How low can the lattice energy of rigid-ion AgScF₄ be, over all crystal structures?

Ions are modelled as classical hard spheres with central point charges: Ag⁺ of radius 1.15 Å, Sc³⁺ of radius 0.75 Å and F⁻ of radius 1.35 Å. Two ions that don't overlap have the energy Z_i Z_j/r, with r in Å, so the unit is e²/(4πε₀ Å), about 14.4 eV. The radii only define a model, which needn't reproduce a real compound. Bound E₀, the infimum of the Ewald energy per formula unit over all periodic arrangements with the composition AgScF₄, at any density and with any cell.

Bounds are rounded outwards (lower ones down, upper ones up), and the separate crystals' energies up. Gaps come from the printed bounds, as does the final percentage saved, which is rounded up.

Onsager spreads each charge over its ion's surface. By Newton's theorem no pair energy changes, and the total with the self-energies Z²/(2R) is a nonnegative field energy. So E₀ ≥ −(1/1.15 + 9/0.75 + 4/1.35)/2 ≈ −(0.8696 + 12 + 2.963)/2 ≥ −7.92. Shells of like sign may overlap, since that only lowers their repulsion. So the cations' shells can grow by δ if the anions' shrink by δ. The best δ solves 1/(1.15 + δ)² + 9/(0.75 + δ)² = 4/(1.35 − δ)², and δ = 0.53 gives E₀ ≥ −(1/1.68 + 9/1.28 + 4/0.82)/2 ≈ −(0.5952 + 7.0313 + 4.878)/2 ≥ −6.26.

The contact distances are Ag–Ag 2.3, Ag–Sc 1.9, Ag–F 2.5, Sc–Sc 1.5, Sc–F 2.1, F–F 2.7, and the radius ratios are 0.85 and 0.56. Each structure type (or its antitype) below has its free parameters tuned within a range and is shrunk until ions touch. Only the nearest shells are listed.
type | F around Ag | F around Sc | touching, to 0.5% | volume (Å³) | E, at most
TlAlF₄ (c/a = 1.72) | 8 at 3.33, 8 at 4.18 | 6 at 2.10, 16 at 4.70 | Sc–F | 127 | −4.809
zircon (c/a = 0.92) | 4 at 2.50, 4 at 3.30 | 4 at 2.10, 4 at 3.81 | Ag–F, Sc–F | 133 | −4.490
The first is P4/mmm with a = 4.200 and c/a = 1.72, Ag at (1/2, 1/2, 1/2), Sc at (0, 0, 0), F at (0, 1/2, 0) and (0, 0, 0.291). Separate crystals, AgF (CsCl type, −0.705) + ScF₃ (ReO₃ type, −4.263), give −4.968, which is lower.
The TlAlF₄ type lies 1.451 above the better smearing bound. No shells overlap in it, so all of that is field energy.

More generally, replace each pair energy by a smooth h_ij(r) that is no larger beyond contact. If the matrix of Fourier transforms ĥ_ij(k) is positive semidefinite, the sum of h over all pairs and self-pairs is a sum of squares over k, so E₀ ≥ −[h_AgAg(0) + h_ScSc(0) + 4h_FF(0)]/2. A semidefinite program takes h_ij as a Gaussian-smoothed pair energy plus a polynomial in r² times a Gaussian, and interval arithmetic verifies it. Its dual is the relaxed optimum, a set of neighbour shells (uncertified, and counted only above 0.02 neighbours) that no crystal need have. Gaps are relative to the best lattice energy found.
method | F touching Ag | F touching Sc | h_AgAg(0), h_ScSc(0), h_FF(0) | lower bound | gap | seconds (per Gaussian width)
ionic radii | – | – | 0.870, 12.000, 0.741 | −7.92 | 59% | –
shifted radii | – | – | 0.595, 7.031, 1.220 | −6.26 | 26% | –
degree 3 | 1.88 | 10.8 | 0.4821, 5.3907, 1.2667 | −5.470 | 10% | 0.3
degree 7 | 2.84 | 9.71 | 0.4803, 5.3449, 1.2147 | −5.342 | 7.5% | 0.6
degree 15 | 3.01 | 9.56 | 0.480, 5.350, 1.208 | −5.331 | 7.3% | 1.2
degree 23 | 3.01 | 9.55 | 0.480, 5.350, 1.208 | −5.331 | 7.3% | 2.2
So −5.331 ≤ E₀ ≤ −4.968.

nearest shells | relaxed optimum | TlAlF₄ type
Ag around Ag | 6.47 at 6.75 | 4 at 4.20, 4 at 5.94
Sc around Ag | 3.64 at 4.08, 2.77 at 6.32 | 8 at 4.68, 16 at 7.56
F around Ag | 3.01 at 2.50, 6.15 at 4.22 | 8 at 3.33, 8 at 4.18
Sc around Sc | 12.2 at 3.69, 15 at 5.86 | 4 at 4.20, 4 at 5.94
F around Sc | 9.55 at 2.10, 22 at 3.79 | 6 at 2.10, 16 at 4.70
F around F | 11.7 at 2.70, 13.2 at 4.09 | 6 at 2.97, 0.5 at 3.02
Without the hard cores between like charges, the bound falls to −5.610, and the optimum has F–F pairs at 2.20.

So forming AgScF₄ from the separate crystals above can save at most 7.4% of their lattice energy.